Li₆¹⁷⁺ as an even chain of six: a lower bound from the local energy of a combination of Slater functions

An electron moves around these fixed nuclei, with positions (x, y, z) in bohr:
  1: charge 3 at (0, 0, −3)
  2: charge 3 at (0, 0, −1.8)
  3: charge 3 at (0, 0, −0.6)
  4: charge 3 at (0, 0, 0.6)
  5: charge 3 at (0, 0, 1.8)
  6: charge 3 at (0, 0, 3)
E is the ground-state energy. In atomic units, without the constant repulsion between the nuclei, H = −∇²/2 + V, where V is the sum over the nuclei of −(charge)/(distance from the nucleus). Write Δ for ∇².
A variational calculation with many Gaussians gives E ≈ −13.31 (computed). The task is to prove a lower bound without a basis set.

Terms that are alike share a coefficient, and are written as sums:
  Σ is over all the nuclei
  Σ_A is over nuclei 1 and 6
  Σ_B is over nuclei 2 and 5
  Σ_C is over nuclei 3 and 4
  Σ_K is over the pairs (1, 2) and (6, 5), 1.2 apart
  Σ_L is over the pairs (2, 3) and (5, 4), 1.2 apart
  Σ_M is over the pair (3, 4), 1.2 apart
Inside a sum, a is the electron's distance from the first nucleus and b from the second. So |∇a| = 1 and Δa = 2/a, and c = ∇a·∇b is the cosine of the angle between the directions to the two nuclei. Also r² = x² + y² + z².

For a positive function P, which may have cusps but no kink across a surface, the local energy of φ = P is
  W = Hφ/φ = V − ΔP/(2P).
For any state ψ, integration by parts gives ⟨ψ|H − W|ψ⟩ = ∫|∇ψ − ψ∇φ/φ|²/2 ≥ 0, so E ≥ inf W (Barta's inequality). If P is a linear combination of fixed functions, W ≥ a given bound is one linear constraint on the coefficients for each point, so the best bound comes from linear programs, and needs no integrals. Only a few constraints are active. Adding a multiple of f to P changes W at the rate ((V − W)f − Δf/2)/P. The sum of these rates, weighted by the active constraints' Lagrange multipliers, is the rate at which the best bound starts to change, so it gives the coefficient's sign. The exception is an f that outgrows P far away, as a negative coefficient would then make P negative. Limits are for ε → 0⁺. Where W diverges, the constraint is that its leading coefficient is not negative, and the rates are those of that coefficient. The rates use the printed coefficients. Multipliers and optimized values are only computed. The multipliers add up to 1, apart from those where W diverges, and negligible ones are left out. “Proved” means that P > 0 and W ≥ the bound were verified for all configurations by interval arithmetic on boxes, with 1/r as a coordinate far away, and with each pole bounded through its coefficient. Proved bounds are rounded down, and the gaps and their percentages come from the bounds and E as printed.

Far away, W tends to −k²/2 if P falls off as exp(−kr), so the bound can only approach E if k ≤ √(−2E) ≈ 5.16. Start with equal orbitals on all the nuclei, P = Σ(exp(−4.6a)). At a nucleus, W has a pole with coefficient 4.6/P minus the charge. For one nucleus of each kind:
  nucleus 1: P ≈ 1.004, coefficient 1.582
  nucleus 2: P ≈ 1.008, coefficient 1.563
  nucleus 3: P ≈ 1.008, coefficient 1.563
No pole is negative, and E ≥ −18.3 is proved, which leaves a gap of 5.0 to the computed E. W is lowest at (0, 0, 0), 0.60 from nuclei 3 and 4, which is constraint (1).

Each new term comes from a scan of simple ones, with exponents and constants sized from the variational calculation. Every candidate in turn is added, with all the coefficients roughly optimized, and is set aside if that fails or makes them very large. One of the rest is picked by how close its bound comes to the computed E, with a penalty for a long formula. The other candidates shown are sampled afterwards, favouring those that gain, but leaving out any that beat it or nearly tie. Pairs of the candidates shown are tried too, though some may be skipped. A pair is kept only if it looks clearly better than those tried that include the term picked and have no tiny coefficient. The search also tries dropping a term that it added earlier. These tries are reported only when they are adopted.

Round 1. About 90 candidates are tried for a term βf, including these:
  f = Σ_L(ab exp(−2.3a − 2.3b)), Δf = Σ_L((2a/b + 2b/a − 4.6a(2 + c) − 4.6b(2 + c) + 2c + 10.58ab(1 + c)) exp(−2.3a − 2.3b)). It outgrows P far away, so β ≥ 0.
  f = Σ_M((a + b)² exp(−2.3a − 2.3b)), Δf = Σ_M((4(a + b)/a − 4.6(a + b)²/a + 4(a + b)/b − 4.6(a + b)²/b + 4(1 + c) − 18.4(1 + c)(a + b) + 10.58(1 + c)(a + b)²) exp(−2.3a − 2.3b)). It outgrows P far away, so β ≥ 0.
  f = Σ_M((a − b)² exp(−2.3a − 2.3b)), Δf = Σ_M((4(a − b)/a − 4.6(a − b)²/a − 4(a − b)/b − 4.6(a − b)²/b + 4(1 − c) + 10.58(1 + c)(a − b)²) exp(−2.3a − 2.3b)).
  f = Σ_K(ab exp(−3a − 3b)), Δf = Σ_K((2a/b + 2b/a − 6a(2 + c) − 6b(2 + c) + 2c + 18ab(1 + c)) exp(−3a − 3b)).
  f = r² exp(−4.6√(0.2 + r²)), Δf = (6 + 21.16r⁴/(0.2 + r²) + 4.6r⁴/((0.2 + r²)√(0.2 + r²)) − 32.2r²/√(0.2 + r²)) exp(−4.6√(0.2 + r²)). It outgrows P far away, so β ≥ 0.
With all the coefficients optimized again:
  f | rate at (1) | best β | bound
  Σ_L(ab exp(−2.3a − 2.3b)) | 0.25 | 11 | −16.7
  Σ_M((a + b)² exp(−2.3a − 2.3b)) | 3.6 | 6.5 | −17.0
  Σ_M((a − b)² exp(−2.3a − 2.3b)) | −2.0 | −5.1 | −17.8
  Σ_K(ab exp(−3a − 3b)) | −0.00036 | no gain (meaning under about 1% of what is left to gain)
  r² exp(−4.6√(0.2 + r²)) | −3.0 | no gain
Keep Σ_L(ab exp(−2.3a − 2.3b)), so that P = Σ(exp(−4.6a)) + β Σ_L(ab exp(−2.3a − 2.3b)).
With β = 11, E ≥ −16.7 is proved, which leaves a gap of 3.4.

Round 2. About 90 candidates are tried for a term γf, including these:
  f = Σ_M((a − b) exp(−4.6a) + (b − a) exp(−4.6b)), Δf = Σ_M((2/a − 2/b − 18.4 + 9.2b/a + 21.16a − 21.16b + 9.2c) exp(−4.6a) + (−2/a + 2/b − 18.4 + 9.2a/b − 21.16a + 21.16b + 9.2c) exp(−4.6b)).
  f = Σ_M((a + b)² exp(−2.3a − 2.3b)).
  f = Σ_K(ab exp(−3a − 3b)).
  f = Σ_K(exp(−2.3a − 2.3b)), Δf = Σ_K((−4.6/a − 4.6/b + 10.58(1 + c)) exp(−2.3a − 2.3b)).
  f = Σ_B(a exp(−4.6a)), Δf = Σ_B((2/a − 18.4 + 21.16a) exp(−4.6a)).
  f = Σ_M(exp(−3a − 3b)), Δf = Σ_M((−6/a − 6/b + 18 + 18c) exp(−3a − 3b)).
  f = Σ_M(exp(−4.6b)/(0.5 + a) + exp(−4.6a)/(0.5 + b)), Δf = Σ_M((−9.2/(a(0.5 + b)) + 21.16/(0.5 + b) − 2/(b(0.5 + b)²) + 9.2c/(0.5 + b)² + 2/(0.5 + b)³) exp(−4.6a) + (−9.2/(b(0.5 + a)) + 21.16/(0.5 + a) − 2/(a(0.5 + a)²) + 9.2c/(0.5 + a)² + 2/(0.5 + a)³) exp(−4.6b)).
With all the coefficients optimized again:
  f | best γ | bound
  Σ_M((a − b) exp(−4.6a) + (b − a) exp(−4.6b)) | 0.15 | −16.2
  Σ_M((a + b)² exp(−2.3a − 2.3b)) | 0.67 | −16.0
  Σ_K(ab exp(−3a − 3b)) | no gain
  Σ_K(exp(−2.3a − 2.3b)) | no gain
  Σ_B(a exp(−4.6a)) | no gain
  Σ_M(exp(−3a − 3b)) | 0.59 | −16.0
  Σ_M(exp(−4.6b)/(0.5 + a) + exp(−4.6a)/(0.5 + b)) | 0.69 | −15.9
Some of their pairs, including the one that looked best, as γf + δg:
  f | g | best γ, δ | bound
  Σ_M((a + b)² exp(−2.3a − 2.3b)) | Σ_B(a exp(−4.6a)) | 1.3, 1.1 | −15.6
  Σ_K(exp(−2.3a − 2.3b)) | Σ_M(exp(−4.6b)/(0.5 + a) + exp(−4.6a)/(0.5 + b)) | 0.056, 1.2 | −15.8
  Σ_M((a + b)² exp(−2.3a − 2.3b)) | Σ_K(ab exp(−3a − 3b)) | 2.2, 1.9 | −15.3
  Σ_K(ab exp(−3a − 3b)) | Σ_K(exp(−2.3a − 2.3b)) | −6.2, 0.81 | −16.7
Keep Σ_M((a + b)² exp(−2.3a − 2.3b)) and Σ_K(ab exp(−3a − 3b)), so that P = Σ(exp(−4.6a)) + β Σ_L(ab exp(−2.3a − 2.3b)) + γ Σ_M((a + b)² exp(−2.3a − 2.3b)) + δ Σ_K(ab exp(−3a − 3b)).
With δ = 2, γ = 2 and β = 4, E ≥ −15.4 is proved, which leaves a gap of 2.1.

Round 3. So far k = 4.6. Try other values in P = Σ(exp(−ka)) + β Σ_L(ab exp(−0.5ka − 0.5kb)) + γ Σ_M((a + b)² exp(−0.5ka − 0.5kb)) + δ Σ_K(ab exp(−3a − 3b)), optimizing the coefficients for each:
  k = 3.7: −15.37
  k = 4.1: −15.41
  k = 4.4: −15.39
  k = 4.6: −15.35
  k = 4.8: −15.31
  k = 5.1: −15.49
Keep k = 4.8, so that P = Σ(exp(−4.8a)) + β Σ_L(ab exp(−2.4a − 2.4b)) + γ Σ_M((a + b)² exp(−2.4a − 2.4b)) + δ Σ_K(ab exp(−3a − 3b)).
With δ = 3, γ = 3 and β = 5, E ≥ −15.4 is proved, which leaves a gap of 2.1.

Round 4. About 90 candidates are tried for a term ηf, including these:
  f = Σ_L(b exp(−4.8a)), Δf = Σ_L((2/b − 9.6b/a + 23.04b − 9.6c) exp(−4.8a)).
  f = Σ_K((b − a) exp(−4.8b)), Δf = Σ_K((−2/a + 2/b − 19.2 + 9.6a/b − 23.04a + 23.04b + 9.6c) exp(−4.8b)).
  f = Σ_L((a − b)² exp(−2.4a − 2.4b)), Δf = Σ_L((4(a − b)/a − 4.8(a − b)²/a − 4(a − b)/b − 4.8(a − b)²/b + 4(1 − c) + 11.52(1 + c)(a − b)²) exp(−2.4a − 2.4b)).
  f = Σ_C(exp(−6a)), Δf = Σ_C((36 − 12/a) exp(−6a)).
  f = Σ_L(exp(−3.84a − 0.96b)), Δf = Σ_L((−7.68/a − 1.92/b + 0.9216(17 + 8c)) exp(−3.84a − 0.96b)).
  f = Σ_L(exp(−2.4a − 2.4b)), Δf = Σ_L((−4.8/a − 4.8/b + 11.52(1 + c)) exp(−2.4a − 2.4b)).
With all the coefficients optimized again:
  f | best η | bound
  Σ_L(b exp(−4.8a)) | −0.25 | −15.27
  Σ_K((b − a) exp(−4.8b)) | no gain
  Σ_L((a − b)² exp(−2.4a − 2.4b)) | no gain
  Σ_C(exp(−6a)) | −0.41 | −15.07
  Σ_L(exp(−3.84a − 0.96b)) | no gain
  Σ_L(exp(−2.4a − 2.4b)) | 0.055 | −15.29
Keep Σ_C(exp(−6a)), so that P = Σ(exp(−4.8a)) + β Σ_L(ab exp(−2.4a − 2.4b)) + γ Σ_M((a + b)² exp(−2.4a − 2.4b)) + δ Σ_K(ab exp(−3a − 3b)) + η Σ_C(exp(−6a)).
With η = −0.4, δ = 20, γ = 1.4 and β = 4, E ≥ −15.11 is proved, which leaves a gap of 1.8.
At the optimum, the active constraints are:
  (1) (0, 0, 1.4), 0.40 from nucleus 5: multiplier 0.49
  (2) (0, 0, 0.85), 0.25 from nucleus 4: multiplier 0.33
  (3) (0, 0, 0), 0.60 from nuclei 3 and 4: multiplier 0.18
  (4) (ε, 0, 0.6), on nucleus 4: the coefficient of 1/ε in W, multiplier 0.096

Round 5. About 90 candidates are tried for a term ζf, including these:
  f = Σ_K(exp(−2.4a − 2.4b)/(a + b)), Δf = Σ_K((−4.8/(a(a + b)) − 4.8/(b(a + b)) + 11.52(1 + c)/(a + b) − 2/(a(a + b)²) − 2/(b(a + b)²) + 9.6(1 + c)/(a + b)² + 4(1 + c)/(a + b)³) exp(−2.4a − 2.4b)).
  f = Σ_K((a² − b²) exp(−6a)), Δf = Σ_K((−36a + 12b²/a + 36a² − 36b² + 24bc) exp(−6a)).
  f = Σ_M(ab exp(−2.4a − 2.4b)), Δf = Σ_M((2a/b + 2b/a − 4.8a(2 + c) − 4.8b(2 + c) + 2c + 11.52ab(1 + c)) exp(−2.4a − 2.4b)).
  f = Σ_B(exp(−6a)), Δf = Σ_B((36 − 12/a) exp(−6a)).
With all the coefficients optimized again:
  f | rates at (1), (2), (3), (4) | weighted sum | best ζ | bound
  Σ_K(exp(−2.4a − 2.4b)/(a + b)) | −0.14, −0.0089, −0.00021, −0.00021 | −0.072 | −0.86 | −15.01
  Σ_K((a² − b²) exp(−6a)) | −0.0054, −0.00045, −0.000010, −0.000010 | −0.0028 | no gain
  Σ_M(ab exp(−2.4a − 2.4b)) | −0.017, −0.043, 0.43, −0.093 | 0.046 | 6.4 | −14.78
  Σ_B(exp(−6a)) | −1.3, −0.16, −0.0026, −0.0032 | −0.69 | −0.51 | −14.81
Keep Σ_M(ab exp(−2.4a − 2.4b)), so that P = Σ(exp(−4.8a)) + β Σ_L(ab exp(−2.4a − 2.4b)) + γ Σ_M((a + b)² exp(−2.4a − 2.4b)) + δ Σ_K(ab exp(−3a − 3b)) + η Σ_C(exp(−6a)) + ζ Σ_M(ab exp(−2.4a − 2.4b)).
With ζ = 6, η = −0.45, δ = 20, γ = −1.5 and β = 4.3, E ≥ −14.81 is proved, which leaves a gap of 1.5.

Round 6. About 80 candidates are tried for a term κf, including these:
  f = Σ_L((a − b) exp(−4.8a)), Δf = Σ_L((2/a − 2/b − 19.2 + 9.6b/a + 23.04a − 23.04b + 9.6c) exp(−4.8a)).
  f = Σ_L(exp(−4.8b)/(0.5 + a)), Δf = Σ_L((−9.6/(b(0.5 + a)) + 23.04/(0.5 + a) − 2/(a(0.5 + a)²) + 9.6c/(0.5 + a)² + 2/(0.5 + a)³) exp(−4.8b)).
  f = Σ_B(exp(−4.8a)/(1 + a)), Δf = Σ_B((−9.6/(a(1 + a)) + 23.04/(1 + a) − 2/(a(1 + a)²) + 9.6/(1 + a)² + 2/(1 + a)³) exp(−4.8a)).
  f = Σ_K((a − b)² exp(−2.4a − 2.4b)), Δf = Σ_K((4(a − b)/a − 4.8(a − b)²/a − 4(a − b)/b − 4.8(a − b)²/b + 4(1 − c) + 11.52(1 + c)(a − b)²) exp(−2.4a − 2.4b)).
  f = Σ_L(a² exp(−4.8b)), Δf = Σ_L((6 − 9.6a²/b + 23.04a² − 19.2ac) exp(−4.8b)).
  f = Σ_M((a² − b²) exp(−15a) + (b² − a²) exp(−15b)), Δf = Σ_M((−90a + 30b²/a + 225a² − 225b² + 60bc) exp(−15a) + (30a²/b − 90b − 225a² + 60ac + 225b²) exp(−15b)).
  f = Σ_K(exp(−2.4a − 2.4b)/(a + b)).
With all the coefficients optimized again:
  f | best κ | bound
  Σ_L((a − b) exp(−4.8a)) | 0.22 | −14.51
  Σ_L(exp(−4.8b)/(0.5 + a)) | no gain
  Σ_B(exp(−4.8a)/(1 + a)) | −0.55 | −14.46
  Σ_K((a − b)² exp(−2.4a − 2.4b)) | −2.6 | −14.64
  Σ_L(a² exp(−4.8b)) | no gain
  Σ_M((a² − b²) exp(−15a) + (b² − a²) exp(−15b)) | no gain
  Σ_K(exp(−2.4a − 2.4b)/(a + b)) | −0.68 | −14.72
Keep Σ_B(exp(−4.8a)/(1 + a)), so that P = Σ(exp(−4.8a)) + β Σ_L(ab exp(−2.4a − 2.4b)) + γ Σ_M((a + b)² exp(−2.4a − 2.4b)) + δ Σ_K(ab exp(−3a − 3b)) + η Σ_C(exp(−6a)) + ζ Σ_M(ab exp(−2.4a − 2.4b)) + κ Σ_B(exp(−4.8a)/(1 + a)).
With κ = −0.54, ζ = 6, η = −0.497, δ = 3.1, γ = −1.43 and β = 2.18, E ≥ −14.49 is proved, which leaves a gap of 1.2.
At the optimum, the active constraints are:
  (1) (0.026, 0, 0.272), 0.33 from nucleus 4: multiplier 0.55
  (2) (0.3, 0, 0.27), 0.45 from nucleus 4: multiplier 0.25
  (3) (0, 0, 1.31), 0.49 from nucleus 5: multiplier 0.18
  (4) (0, 0, 2.46), 0.54 from nucleus 6: multiplier 0.02
  (5) (ε, 0, 0.6), on nucleus 4: the coefficient of 1/ε in W, multiplier 0.42
  (6) (ε, 0, 1.8), on nucleus 5: the coefficient of 1/ε in W, multiplier 0.078

Round 7. About 80 candidates are tried for a term νf, including these:
  f = Σ_B(a² exp(−4.8a)), Δf = Σ_B((6 − 28.8a + 23.04a²) exp(−4.8a)).
  f = Σ_A(exp(−6a)), Δf = Σ_A((36 − 12/a) exp(−6a)).
  f = Σ_M(exp(−2.4a − 2.4b)/(a + b)), Δf = Σ_M((−4.8/(a(a + b)) − 4.8/(b(a + b)) + 11.52(1 + c)/(a + b) − 2/(a(a + b)²) − 2/(b(a + b)²) + 9.6(1 + c)/(a + b)² + 4(1 + c)/(a + b)³) exp(−2.4a − 2.4b)).
  f = Σ_K(a² exp(−4.8b)), Δf = Σ_K((6 − 9.6a²/b + 23.04a² − 19.2ac) exp(−4.8b)).
  f = Σ_M(exp(−2.4a − 2.4b)), Δf = Σ_M((−4.8/a − 4.8/b + 11.52(1 + c)) exp(−2.4a − 2.4b)).
  f = Σ_B(exp(−4.8a)/(0.5 + a)), Δf = Σ_B((−9.6/(a(0.5 + a)) + 23.04/(0.5 + a) − 2/(a(0.5 + a)²) + 9.6/(0.5 + a)² + 2/(0.5 + a)³) exp(−4.8a)).
With all the coefficients optimized again:
  f | rates at (1), (2), (3), (4), (5), (6) | weighted sum | best ν | bound
  Σ_B(a² exp(−4.8a)) | −0.084, −0.071, 0.79, 0.51, −0.035, −0.0000027 | 0.074 | no gain
  Σ_A(exp(−6a)) | −0.000011, −0.000012, −0.0046, −1.8, −0.0000043, −0.0049 | −0.037 | −0.58 | −14.45
  Σ_M(exp(−2.4a − 2.4b)/(a + b)) | 3.1, 1.1, −0.061, −0.00012, 0.028, −0.00032 | 2.0 | 0.39 | −14.25
  Σ_K(a² exp(−4.8b)) | −0.32, −0.30, 4.2, −2.8, −0.14, 5.4 | 0.81 | no gain
  Σ_M(exp(−2.4a − 2.4b)) | 2.5, 1.5, −0.11, −0.00048, −0.086, −0.0012 | 1.7 | 0.37 | −14.23
  Σ_B(exp(−4.8a)/(0.5 + a)) | −0.033, −0.033, −4.7, −1.9, −0.014, 16 | 0.33 | 0.29 | −14.38
Keep Σ_M(exp(−2.4a − 2.4b)), so that P = Σ(exp(−4.8a)) + β Σ_L(ab exp(−2.4a − 2.4b)) + γ Σ_M((a + b)² exp(−2.4a − 2.4b)) + δ Σ_K(ab exp(−3a − 3b)) + η Σ_C(exp(−6a)) + ζ Σ_M(ab exp(−2.4a − 2.4b)) + κ Σ_B(exp(−4.8a)/(1 + a)) + ν Σ_M(exp(−2.4a − 2.4b)).
With ν = 0.4, κ = −0.52, ζ = 7, η = −0.47, δ = 3.9, γ = −1.72 and β = 2.9, E ≥ −14.27 is proved, which leaves a gap of 0.96.

So far, P = Σ(exp(−4.8a)) + 2.9 Σ_L(ab exp(−2.4a − 2.4b)) − 1.72 Σ_M((a + b)² exp(−2.4a − 2.4b)) + 3.9 Σ_K(ab exp(−3a − 3b)) − 0.47 Σ_C(exp(−6a)) + 7 Σ_M(ab exp(−2.4a − 2.4b)) − 0.52 Σ_B(exp(−4.8a)/(1 + a)) + 0.4 Σ_M(exp(−2.4a − 2.4b))
gives E ≥ −14.27. The gap is 7.2% of the binding energy, −E.

The search went further. Those steps are left out, as each gained little or was not proved, but they did lead to a better bound. The best one proved is E ≥ −14.15, which leaves a gap of 0.84, and comes from
  P = Σ(exp(−4.8a)) + 5 Σ_L(ab exp(−2.4a − 2.4b)) + 0.2 Σ_M((a + b)² exp(−2.4a − 2.4b)) + 5 Σ_K(ab exp(−3a − 3b)) − 0.4 Σ_C(exp(−6a)) + Σ_M(ab exp(−2.4a − 2.4b)) − 0.4 Σ_B(exp(−4.8a)/(1 + a)) + 0.8 Σ_M(exp(−2.4a − 2.4b)) + Σ_L(exp(−2.4a − 2.4b)/(a + b)).